Exact dimer ground states of a spin-½ chain with two dimers per cell

Each cell n ∈ ℤ has spins aₙ, bₙ, cₙ and dₙ of length ½ (ħ = 1), in that order. With Tₙ = aₙ + bₙ and Uₙ = cₙ + dₙ,

H = D + λV, D = Σₙ [0.5 Tₙ² + Uₙ²], V = Σₙ [cₙ·Tₙ + aₙ₊₁·Uₙ].

Singlets on these dimers have energy 0. Bracket the range −λ₋ ≤ λ ≤ λ₊ in which no state is lower.

Bounds are rounded outwards (lower ones down, upper ones up), but values after ≈ are rounded to the nearest. Percentages come from the printed bounds.

If C is a spin, or a sum of spins, outside a dimer of total spin T, and has length at most ℓ, then −r T²/2 ≤ C·T ≤ ℓ T²/2, with r = 1 for ℓ = ½ and ℓ + 1 otherwise, the triplet being the worst case. H ≥ 0 as long as each dimer's term in D pays for its terms in λV.

For λ > 0, the terms of V, grouped by dimer, obey cₙ·Tₙ ≥ −Tₙ²/2 and aₙ₊₁·Uₙ ≥ −Uₙ²/2, so λ₊ ≥ 1. H is also the sum of the translates of

0.5 T₁² + U₁² + λ[c₁·T₁ + a₂·U₁],

which on a₁…a₂ first turns negative at |λ| = 1.4020 for total spin ½ and 2.0000 for 3/2 (and no sooner for any other), so λ₊ ≥ 1.402.

Any state with ⟨λV⟩ < 0 wins once |λ| > ⟨D⟩/|⟨V⟩|. Trial states that gained little or nothing are left out. As a product state that repeats every cell, couple b₁ with c₁ to a singlet, so that ⟨b₁·c₁⟩ = −3/4; likewise d₁ with a₂. Per cell this has ⟨D⟩ = 9/4 and ⟨V⟩ = −3/2, so λ₊ ≤ 3/2. Matrix-product states of bond dimension χ give λ₊ ≤ 2.2514/1.5407 ≤ 1.4613 (χ = 4) and 1.9068/1.3283 ≤ 1.4356 (χ = 8). Sharing each term among its copies in a cluster, equally or optimally, gives these lower bounds on λ₊:

best cluster tried of each length | equal shares | optimized | short of 1.4356 by | time
a₁…a₂ | 1.402 | 1.402 | 2.3% | 0.02 s
c₁…d₂ | 1.273 | 1.406 | 2.1% | 0.03 s
c₁…a₃ | 1.257 | 1.419 | 1.2% | 0.03 s
b₁…a₃ | 1.257 | 1.419 | 1.2% | 0.05 s
a₁…a₃ | 1.402 | 1.421 | 1.0% | 0.08 s
c₁…d₃ | 1.314 | 1.425 | 0.74% | 0.2 s
c₁…a₄ | 1.313 | 1.4272 | 0.59% | 0.6 s
b₁…a₄ | 1.313 | 1.4272 | 0.59% | 3 s

So 1.4272 ≤ λ₊ ≤ 1.4356. The lower bound comes from the row c₁…a₄, and the upper from the state with χ = 8, by separate certificates that are not printed.

For λ < 0, the terms of −V, grouped by dimer, obey −cₙ·Tₙ ≥ −(1/2) Tₙ²/2 and −aₙ₊₁·Uₙ ≥ −(1/2) Uₙ²/2, so λ₋ ≥ 2. H is also the sum of the translates of

0.5 T₁² + U₁² + λ[c₁·T₁ + a₂·U₁],

which on a₁…a₂ first turns negative at |λ| = 3.2965 for total spin ½, 2.4853 for 3/2 and 3.0000 for 5/2, so λ₋ ≥ 2.485.

As a product state that repeats every cell, couple b₁ + c₁ (spin 1) with d₁ to total spin ½, pointing up, so that, for example, ⟨b₁·d₁⟩ = −1/2, ⟨bᶻ₁⟩ = 1/3 and ⟨dᶻ₁⟩ = −1/6; point a₁ up. Per cell this has ⟨D⟩ = 17/12 and ⟨V⟩ = 1/2, so λ₋ ≤ 17/6 ≈ 2.8333. The best state of a finite run, with singlets elsewhere, gives λ₋ ≤ 2.6873 on a₁…b₂ (total spin 1), 2.5913 on a₁…d₂ (1), 2.5589 on a₁…b₃ (1) and 2.5462 on a₁…d₃ (1). Matrix-product states give λ₋ ≤ 1.58996/0.62777 ≤ 2.5328 (χ = 4) and 1.51591/0.60250 ≤ 2.5161 (χ = 8). Clusters give these lower bounds on λ₋:

best cluster tried of each length | equal shares | optimized | short of 2.5161 by | time
a₁…a₂ | 2.485 | 2.485 | 1.2% | 0.02 s
d₁…a₃ | 2.485 | 2.485 | 1.2% | 0.02 s
c₁…a₃ | 2.288 | 2.493 | 0.92% | 0.02 s
b₁…a₃ | 2.288 | 2.493 | 0.92% | 0.02 s
a₁…a₃ | 2.485 | 2.501 | 0.60% | 0.07 s
d₁…a₄ | 2.485 | 2.501 | 0.60% | 0.1 s
c₁…a₄ | 2.361 | 2.504 | 0.48% | 0.5 s
b₁…a₄ | 2.361 | 2.504 | 0.48% | 3 s

So 2.504 ≤ λ₋ ≤ 2.5161. The lower bound comes from the row c₁…a₄, and the upper from the state with χ = 8, by separate certificates that are not printed.